Lower bounds from smaller clusters, for p p π⁻ μ⁻

Four point charges move in continuous three-dimensional space, with H = Σ pᵢ²/2mᵢ + Σᵢ<ⱼ qᵢqⱼ/rᵢⱼ and ħ = 1. Particles 1 to 4 are p, p, π⁻, μ⁻, with charges +1, +1, −1, −1 and masses 8.88, 8.88, 1.321, 1 in muon masses, so that energies are in muonic hartree. Only Coulomb forces act, and nothing decays. E is the bottom of the spectrum, at zero total momentum, with identical particles symmetric in space. Labels such as 13 name groups of particles. Bound E by splitting H.

Bounds are rounded outwards (lower ones down, upper ones up). Gaps, and percentages of them, come from the printed numbers.

If H is split into pieces, E is at least the sum of their ground energies. An attraction −g/r with kinetic energy νk²/2, where the momentum k is conjugate to the separation, has the ground energy −g²/(2ν). An isolated pair has ν = 1/mᵢ + 1/mⱼ:
attracting pairs | g | ν | energy alone
13, 23 | 1 | 1/8.88 + 1/1.321 | −0.5750
14, 24 | 1 | 1/8.88 + 1 | −0.4494

Drop the repulsions (12, 34) and divide each particle's kinetic energy equally among its attractions. Rounded down, the pairs get ν₁₃ = ν₂₃ = 0.4348; ν₁₄ = ν₂₄ = 0.5563, so E ≥ −½[2 × 1/0.4348 + 2 × 1/0.5563] ≥ −4.0975. Better, particle 1 gives all to 13; 2 gives all to 23; 3 gives 0.5 to 13 and 0.5 to 23; 4 gives 0.5 to 14 and 0.5 to 24. Then ν₁₃ = ν₂₃ = 0.4911; ν₁₄ = ν₂₄ = 0.5, and E ≥ −½[2 × 1/0.4911 + 2 × 1/0.5] ≥ −4.0363.

At zero total momentum p₁ can be eliminated, and any combination Σcₙpₙ with cⱼ − cᵢ = 1 (and c₁ = 0) is conjugate to the separation of i and j. A semidefinite program picks
k₁₃ = 0.34p₂ + p₃ + 0.2p₄, ν₁₃ = 0.588
k₁₄ = 0.25p₂ + 0.15p₃ + p₄, ν₁₄ = 0.686
k₂₃ = −0.34p₂ + 0.66p₃ − 0.14p₄, ν₂₃ = 0.588
k₂₄ = −0.25p₂ − 0.1p₃ + 0.75p₄, ν₂₄ = 0.686
To three decimals, Σνk² is 0.222p₂² + 0.866p₃² + 1.107p₄² + 0.222p₂·p₃ + 0.222p₂·p₄ + 0.229p₃·p₄, and twice the kinetic energy is 0.225p₂² + 0.87p₃² + 1.113p₄² + 0.225p₂·p₃ + 0.225p₂·p₄ + 0.225p₃·p₄. Unrounded, the latter minus the former is positive semidefinite. So E ≥ −½[2 × 1/0.588 + 2 × 1/0.686] ≥ −3.1585.

A triple can also keep part of a repulsion. Each takes a positive part of the kinetic form, which fixes its three ν (rounded here, with their shares of the isolated values; the rest of each is spent in triples that lack that pair). Its energy is at least inf (hφ)/φ for its Hamiltonian h and any φ > 0 (Barta). Here log φ is a polynomial of 255 terms in compactified distances, and Bernstein expansions verify the infimum. With optimized shares:
134 (and likewise 234): potential −0.43/r₁₃ − 0.47/r₁₄ + 0.5/r₃₄, with ν₁₃ = 0.2968 (34%), ν₁₄ = 0.3546 (32%), ν₃₄ = 0.1593 (9.1%). Its pair 14 alone would have −0.3115, and the triple is above −0.31520.
123: potential −0.57/r₁₃ − 0.57/r₂₃ + 0.58/r₁₂, with ν₁₃ = 0.5004 (58%), ν₂₃ = 0.5004 (58%), ν₁₂ = 0.0110 (4.9%). Its pair 13 alone would have −0.3246, and the triple is above −0.37297.
124: potential −0.53/r₁₄ − 0.53/r₂₄ + 0.42/r₁₂, with ν₁₄ = 0.6380 (57%), ν₂₄ = 0.6380 (57%), ν₁₂ = 0.0040 (1.8%). Its pair 14 alone would have −0.2201, and the triple is above −0.31039.
So E ≥ −2 × 0.31520 − 0.37297 − 0.31039 ≥ −1.3138.

Alternatively, keep all six forces. At each distance R of its nuclei, a hydrogen molecule's electrons lie above the clamped curve W(R), which includes 1/R and is bounded below separately. Let −ε(s) be the resulting lower bound on the nuclear motion sk²/2 + W, so that ε(0) = 1.1746. Let 3 and 4 play the molecule's electrons, with an inverse mass of at least a = 0.757, and keep only the relative motion of 1 and 2, whose inverse masses, rounded down, add up to ν = 0.2252. Scaling gives s = ν/a ≥ 0.29, and E ≥ −ε/a = −1.0440/0.757 ≥ −1.3792. Better, give a share θ of the whole potential to this molecule, with a = 0.757, and the rest to a second, of opposite charges, in which 1 and 2 play the electrons, with inverse mass b = 0.09746. What is left lets the nuclei vibrate with s = (0.2252 − 2b)/a ≥ 0.04 and (1.757 − 2a)/b ≥ 2.4. So E ≥ −1.1181θ²/a − 1.0118(1 − θ)²/b, whose maximum, near θ = 0.875, is at least −1.2931. The value ε = 1.0118 isn't set by the well, but is all that is proved about W beyond R = 170.

From above, 200 correlated Gaussians give E ≤ −1.0956, in ball arithmetic. Relative to that energy:
pieces | E ≥ | gap | seconds
pairs, equal shares | −4.0975 | 274% | –
pairs, tuned shares | −4.0363 | 268% | –
pairs, mixed momenta | −3.1585 | 188% | 0.02
triples | −1.3138 | 20% | 74
one hydrogen molecule | −1.3792 | 26% | –
two hydrogen molecules | −1.2931 | 18% | –
Thus −1.2931 ≤ E ≤ −1.0956, from the row for two hydrogen molecules. Triples close 89% of the gap that pairs leave.

The rest is uncertified. The triples' own trial energies add up to −1.3035, so up to about 4.7% of their gap comes from bounding them, and the rest from the splitting. With the repulsions dropped, the best triples would give about −3.01. In the Gaussian state the repulsion is 0.563 (12) and 0.500 (34), or 52% of the pairs' gap of 2.0629. Each triple's mean in that state exceeds its bound. The last column is the loss, relative to |E|, of the best splitting without that triple and its copies.
triple | mean | excess, over all copies | loss without it
134 (×2) | −0.23781 | 0.15478 | 43%
123 | −0.34478 | 0.02819 | 41%
124 | −0.27520 | 0.03519 | 26%

The relaxations' optimal ⟨1/r⟩, beside the Gaussian state's:
pairs | coupling | pairs' optimum | triples' optimum | Gaussians
12 | +1 | dropped | 0.51 | 0.563
13, 23 | −1 | 1.70 | 0.91 | 0.891
14, 24 | −1 | 1.46 | 0.79 | 0.736
34 | +1 | dropped | 0.28 | 0.500